Bazley against Temple for masses 1, 1 and 50 and charges −1, −1 and 6

In the 3D continuum (ħ = 1), three particles with masses 1, 1 and 50 and charges −1, −1 and 6 have
H = p₁²/2 + p₂²/2 + p₃²/100 + 1/r₁₂ − 6/r₁₃ − 6/r₂₃.
E is the bottom of the spectrum at zero total momentum, with no exchange symmetry imposed.

Final and intermediate bounds are rounded outwards (lower ones down, upper ones up). Gaps come from the printed bounds.

1. Bazley's projection. Dropping p₃²/100 leaves the masses 1 and 1 around a fixed centre. Without 1/r₁₂ the ground state is exp(−6r₁₃ − 6r₂₃), at −18 − 18 = −36, and the next level is 27/2 higher. That alone gives E ≥ −36. The bare ground state has ⟨r₁₂⟩ = 35/(16·6) = 35/96, so by Cauchy–Schwarz 1/r₁₂ is at least 1/(35/96) times its projector. That lifts this one state and leaves the next level where it is.
E ≥ −36 + min(1/(35/96), 27/2) = −1164/35 ≥ −33.258. It also shows that H's second level is at least −22.5.

2. Unscreened exponents. For ψ = exp(−5.88r₁₃ − 5.88r₂₃),
Hψ/ψ = −35.265888 − 0.0024/r₁₃ − 0.0024/r₂₃ + 1/r₁₂ − 0.691488·cos θ, with θ the angle at 3.
1/r₁₃ has mean and standard deviation 5.88, and 1/r₂₃ has 5.88; cos θ has mean 0 and variance 1/3. These are independent.
⟨1/r₁₂⟩ = 5·5.88/8 = 3.675
⟨1/r₁₂²⟩ = 2·5.88²/3 = 23.0496, so Var(1/r₁₂) ≈ 9.5440
⟨1/(r₁₂r₁₃)⟩ = ⟨1/(r₁₂r₂₃)⟩ = 3·5.88²/4 = 25.9308, so each covariance is about 4.3218
⟨cos θ/r₁₂⟩ = 5.88/8 = 0.735
H's mean is −35.265888 − 0.0024·5.88 − 0.0024·5.88 + 3.675, between −31.620 and −31.619, so E ≤ −31.619. Its variance, about (0.0024·5.88)² + (0.0024·5.88)² + 0.691488²/3 + 9.5440 − 0.0048·4.3218 − 0.0048·4.3218 − 1.382976·0.735, is at most 8.646.
Temple's inequality, mean − variance/(second level − mean), gives E ≥ −31.620 − 8.646/(31.619 − 22.5) ≥ −32.569.

3. Screened exponents. For ψ = exp(−5.6r₁₃ − 5.6r₂₃),
Hψ/ψ = −31.9872 − 0.288/r₁₃ − 0.288/r₂₃ + 1/r₁₂ − 0.6272·cos θ.
1/r₁₃ has mean and standard deviation 5.6, and 1/r₂₃ has 5.6.
⟨1/r₁₂⟩ = 5·5.6/8 = 3.5
⟨1/r₁₂²⟩ = 2·5.6²/3 ≈ 20.9067, so Var(1/r₁₂) ≈ 8.6567
⟨1/(r₁₂r₁₃)⟩ = ⟨1/(r₁₂r₂₃)⟩ = 3·5.6²/4 = 23.52, so each covariance is about 3.92
⟨cos θ/r₁₂⟩ = 5.6/8 = 0.7
H's mean is −31.9872 − 0.288·5.6 − 0.288·5.6 + 3.5, between −31.713 and −31.712, so E ≤ −31.712. Its variance, about (0.288·5.6)² + (0.288·5.6)² + 0.6272²/3 + 8.6567 − 0.576·3.92 − 0.576·3.92 − 1.2544·0.7, is at most 8.597.
Temple's inequality gives E ≥ −31.713 − 8.597/(31.712 − 22.5) ≥ −32.647.

4. Retuned exponents, aimed at Temple's bound. For ψ = exp(−5.77r₁₃ − 5.77r₂₃),
Hψ/ψ = −33.958758 − 0.1146/r₁₃ − 0.1146/r₂₃ + 1/r₁₂ − 0.665858·cos θ.
1/r₁₃ has mean and standard deviation 5.77, and 1/r₂₃ has 5.77.
⟨1/r₁₂⟩ = 5·5.77/8 = 3.60625
⟨1/r₁₂²⟩ = 2·5.77²/3 ≈ 22.19527, so Var(1/r₁₂) ≈ 9.1902
⟨1/(r₁₂r₁₃)⟩ = ⟨1/(r₁₂r₂₃)⟩ = 3·5.77²/4 ≈ 24.96968, so each covariance is about 4.1616
⟨cos θ/r₁₂⟩ = 5.77/8 = 0.72125
H's mean is −33.958758 − 0.1146·5.77 − 0.1146·5.77 + 3.60625, between −31.675 and −31.674, so E ≤ −31.674. Its variance, about (0.1146·5.77)² + (0.1146·5.77)² + 0.665858²/3 + 9.1902 − 0.2292·4.1616 − 0.2292·4.1616 − 1.331716·0.72125, is at most 7.345.
Temple's inequality gives E ≥ −31.675 − 7.345/(31.674 − 22.5) ≥ −32.476.

Result: −32.476 ≤ E ≤ −31.712. Relative to the trial state's total binding, 31.712, the gaps are 13.5% (no repulsion), 4.9% (Bazley), 2.7% (Temple, unscreened exponents), 2.9% (Temple, screened exponents) and 2.4% (Temple, retuned exponents). A large basis gives −31.760 (uncertified), 0.716 above the lower bound and 0.048 below the upper. By Eckart's inequality, the ground state's weight in exp(−5.6r₁₃ − 5.6r₂₃) is at least (31.712 − 22.5)/(32.476 − 22.5) ≥ 0.923.

Second case. Three particles with masses 1, 1 and 200 and charges −1, −1 and 6 have
H = p₁²/2 + p₂²/2 + p₃²/400 + 1/r₁₂ − 6/r₁₃ − 6/r₂₃.

1. Bazley's projection. Dropping p₃²/400 leaves the masses 1 and 1 around a fixed centre. Without 1/r₁₂ the ground state is exp(−6r₁₃ − 6r₂₃), at −18 − 18 = −36, and the next level is 27/2 higher. That alone gives E ≥ −36. The bare ground state has ⟨r₁₂⟩ = 35/(16·6) = 35/96, so by Cauchy–Schwarz 1/r₁₂ is at least 1/(35/96) times its projector.
E ≥ −36 + min(1/(35/96), 27/2) = −1164/35 ≥ −33.258. It also shows that H's second level is at least −22.5.

2. Unscreened exponents. For ψ = exp(−5.97r₁₃ − 5.97r₂₃),
Hψ/ψ = −35.8191045 − 0.00015/r₁₃ − 0.00015/r₂₃ + 1/r₁₂ − 0.1782045·cos θ, with θ the angle at 3.
1/r₁₃ has mean and standard deviation 5.97, and 1/r₂₃ has 5.97; cos θ has mean 0 and variance 1/3. These are independent.
⟨1/r₁₂⟩ = 5·5.97/8 = 3.73125
⟨1/r₁₂²⟩ = 2·5.97²/3 = 23.7606, so Var(1/r₁₂) ≈ 9.8384
⟨1/(r₁₂r₁₃)⟩ = ⟨1/(r₁₂r₂₃)⟩ = 3·5.97²/4 ≈ 26.7307, so each covariance is about 4.4551
⟨cos θ/r₁₂⟩ = 5.97/8 = 0.74625
H's mean is −35.8191045 − 0.00015·5.97 − 0.00015·5.97 + 3.73125, between −32.090 and −32.089, so E ≤ −32.089. Its variance, about (0.00015·5.97)² + (0.00015·5.97)² + 0.1782045²/3 + 9.8384 − 0.0003·4.4551 − 0.0003·4.4551 − 0.356409·0.74625, is at most 9.581.
Temple's inequality, mean − variance/(second level − mean), gives E ≥ −32.090 − 9.581/(32.089 − 22.5) ≥ −33.090.

3. Screened exponents. For ψ = exp(−5.7r₁₃ − 5.7r₂₃),
Hψ/ψ = −32.65245 − 0.2715/r₁₃ − 0.2715/r₂₃ + 1/r₁₂ − 0.16245·cos θ.
1/r₁₃ has mean and standard deviation 5.7, and 1/r₂₃ has 5.7.
⟨1/r₁₂⟩ = 5·5.7/8 = 3.5625
⟨1/r₁₂²⟩ = 2·5.7²/3 = 21.66, so Var(1/r₁₂) ≈ 8.9686
⟨1/(r₁₂r₁₃)⟩ = ⟨1/(r₁₂r₂₃)⟩ = 3·5.7²/4 = 24.3675, so each covariance is about 4.0613
⟨cos θ/r₁₂⟩ = 5.7/8 = 0.7125
H's mean is −32.65245 − 0.2715·5.7 − 0.2715·5.7 + 3.5625, between −32.186 and −32.185, so E ≤ −32.185. Its variance, about (0.2715·5.7)² + (0.2715·5.7)² + 0.16245²/3 + 8.9686 − 0.543·4.0613 − 0.543·4.0613 − 0.3249·0.7125, is at most 9.126.
Temple's inequality gives E ≥ −32.186 − 9.126/(32.185 − 22.5) ≥ −33.129.

4. Retuned exponents, aimed at Temple's bound. For ψ = exp(−5.85r₁₃ − 5.85r₂₃),
Hψ/ψ = −34.3936125 − 0.12075/r₁₃ − 0.12075/r₂₃ + 1/r₁₂ − 0.1711125·cos θ.
1/r₁₃ has mean and standard deviation 5.85, and 1/r₂₃ has 5.85.
⟨1/r₁₂⟩ = 5·5.85/8 = 3.65625
⟨1/r₁₂²⟩ = 2·5.85²/3 = 22.815, so Var(1/r₁₂) ≈ 9.4468
⟨1/(r₁₂r₁₃)⟩ = ⟨1/(r₁₂r₂₃)⟩ = 3·5.85²/4 ≈ 25.6669, so each covariance is about 4.2778
⟨cos θ/r₁₂⟩ = 5.85/8 = 0.73125
H's mean is −34.3936125 − 0.12075·5.85 − 0.12075·5.85 + 3.65625, between −32.151 and −32.150, so E ≤ −32.150. Its variance, about (0.12075·5.85)² + (0.12075·5.85)² + 0.1711125²/3 + 9.4468 − 0.2415·4.2778 − 0.2415·4.2778 − 0.342225·0.73125, is at most 8.139.
Temple's inequality gives E ≥ −32.151 − 8.139/(32.150 − 22.5) ≥ −32.995.

Result: −32.995 ≤ E ≤ −32.185. Relative to the trial state's total binding, 32.185, the gaps are 11.9% (no repulsion), 3.3% (Bazley), 2.8% (Temple, unscreened exponents), 2.9% (Temple, screened exponents) and 2.5% (Temple, retuned exponents). A large basis gives −32.242 (uncertified). By Eckart's inequality, the ground state's weight in exp(−5.7r₁₃ − 5.7r₂₃) is at least (32.185 − 22.5)/(32.995 − 22.5) ≥ 0.922.

Third case. Bazley against Temple for masses 1, 1 and ∞ and charges −1, −1 and 6. Three particles with masses 1, 1 and ∞ and charges −1, −1 and 6 have
H = p₁²/2 + p₂²/2 + 1/r₁₂ − 6/r₁₃ − 6/r₂₃.
E is the bottom of the spectrum, with particle 3 fixed, with no exchange symmetry imposed.

1. Bazley's projection. Without 1/r₁₂ the ground state is exp(−6r₁₃ − 6r₂₃), at −18 − 18 = −36, and the next level is 27/2 higher. That alone gives E ≥ −36. The bare ground state has ⟨r₁₂⟩ = 35/(16·6) = 35/96, so by Cauchy–Schwarz 1/r₁₂ is at least 1/(35/96) times its projector.
E ≥ −36 + min(1/(35/96), 27/2) = −1164/35 ≥ −33.258. It also shows that H's second level is at least −22.5.

2. Unscreened exponents. For ψ = exp(−6r₁₃ − 6r₂₃),
Hψ/ψ = −36 + 1/r₁₂.
1/r₁₃ has mean and standard deviation 6, and 1/r₂₃ has 6, independently.
⟨1/r₁₂⟩ = 5·6/8 = 3.75
⟨1/r₁₂²⟩ = 2·6²/3 = 24, so Var(1/r₁₂) ≈ 9.9375
⟨1/(r₁₂r₁₃)⟩ = ⟨1/(r₁₂r₂₃)⟩ = 3·6²/4 = 27, so each covariance is about 4.5
H's mean is −36 + 3.75, or −32.25, so E ≤ −32.25. Its variance, about 9.9375, is at most 9.938.
Temple's inequality, mean − variance/(second level − mean), gives E ≥ −32.25 − 9.938/(32.25 − 22.5) ≥ −33.270.

3. Screened exponents. For ψ = exp(−5.7r₁₃ − 5.7r₂₃),
Hψ/ψ = −32.49 − 0.3/r₁₃ − 0.3/r₂₃ + 1/r₁₂.
1/r₁₃ has mean and standard deviation 5.7, and 1/r₂₃ has 5.7, independently.
⟨1/r₁₂⟩ = 5·5.7/8 = 3.5625
⟨1/r₁₂²⟩ = 2·5.7²/3 = 21.66, so Var(1/r₁₂) ≈ 8.9686
⟨1/(r₁₂r₁₃)⟩ = ⟨1/(r₁₂r₂₃)⟩ = 3·5.7²/4 = 24.3675, so each covariance is about 4.0613
H's mean is −32.49 − 0.3·5.7 − 0.3·5.7 + 3.5625, between −32.348 and −32.347, so E ≤ −32.347. Its variance, about (0.3·5.7)² + (0.3·5.7)² + 8.9686 − 0.6·4.0613 − 0.6·4.0613, is at most 9.944.
Temple's inequality gives E ≥ −32.348 − 9.944/(32.347 − 22.5) ≥ −33.358.

4. Retuned exponents, aimed at Temple's bound. For ψ = exp(−5.9r₁₃ − 5.9r₂₃),
Hψ/ψ = −34.81 − 0.1/r₁₃ − 0.1/r₂₃ + 1/r₁₂.
1/r₁₃ has mean and standard deviation 5.9, and 1/r₂₃ has 5.9, independently.
⟨1/r₁₂⟩ = 5·5.9/8 = 3.6875
⟨1/r₁₂²⟩ = 2·5.9²/3 ≈ 23.2067, so Var(1/r₁₂) ≈ 9.6090
⟨1/(r₁₂r₁₃)⟩ = ⟨1/(r₁₂r₂₃)⟩ = 3·5.9²/4 = 26.1075, so each covariance is about 4.3513
H's mean is −34.81 − 0.1·5.9 − 0.1·5.9 + 3.6875, between −32.303 and −32.302, so E ≤ −32.302. Its variance, about (0.1·5.9)² + (0.1·5.9)² + 9.6090 − 0.2·4.3513 − 0.2·4.3513, is at most 8.565.
Temple's inequality gives E ≥ −32.303 − 8.565/(32.302 − 22.5) ≥ −33.177.

Result: −33.177 ≤ E ≤ −32.347. Relative to the trial state's total binding, 32.347, the gaps are 11.3% (no repulsion), 2.8% (Bazley), 2.9% (Temple, unscreened exponents), 3.1% (Temple, screened exponents) and 2.6% (Temple, retuned exponents). A large basis gives −32.406 (uncertified). By Eckart's inequality, the ground state's weight in exp(−5.7r₁₃ − 5.7r₂₃) is at least (32.347 − 22.5)/(33.177 − 22.5) ≥ 0.922.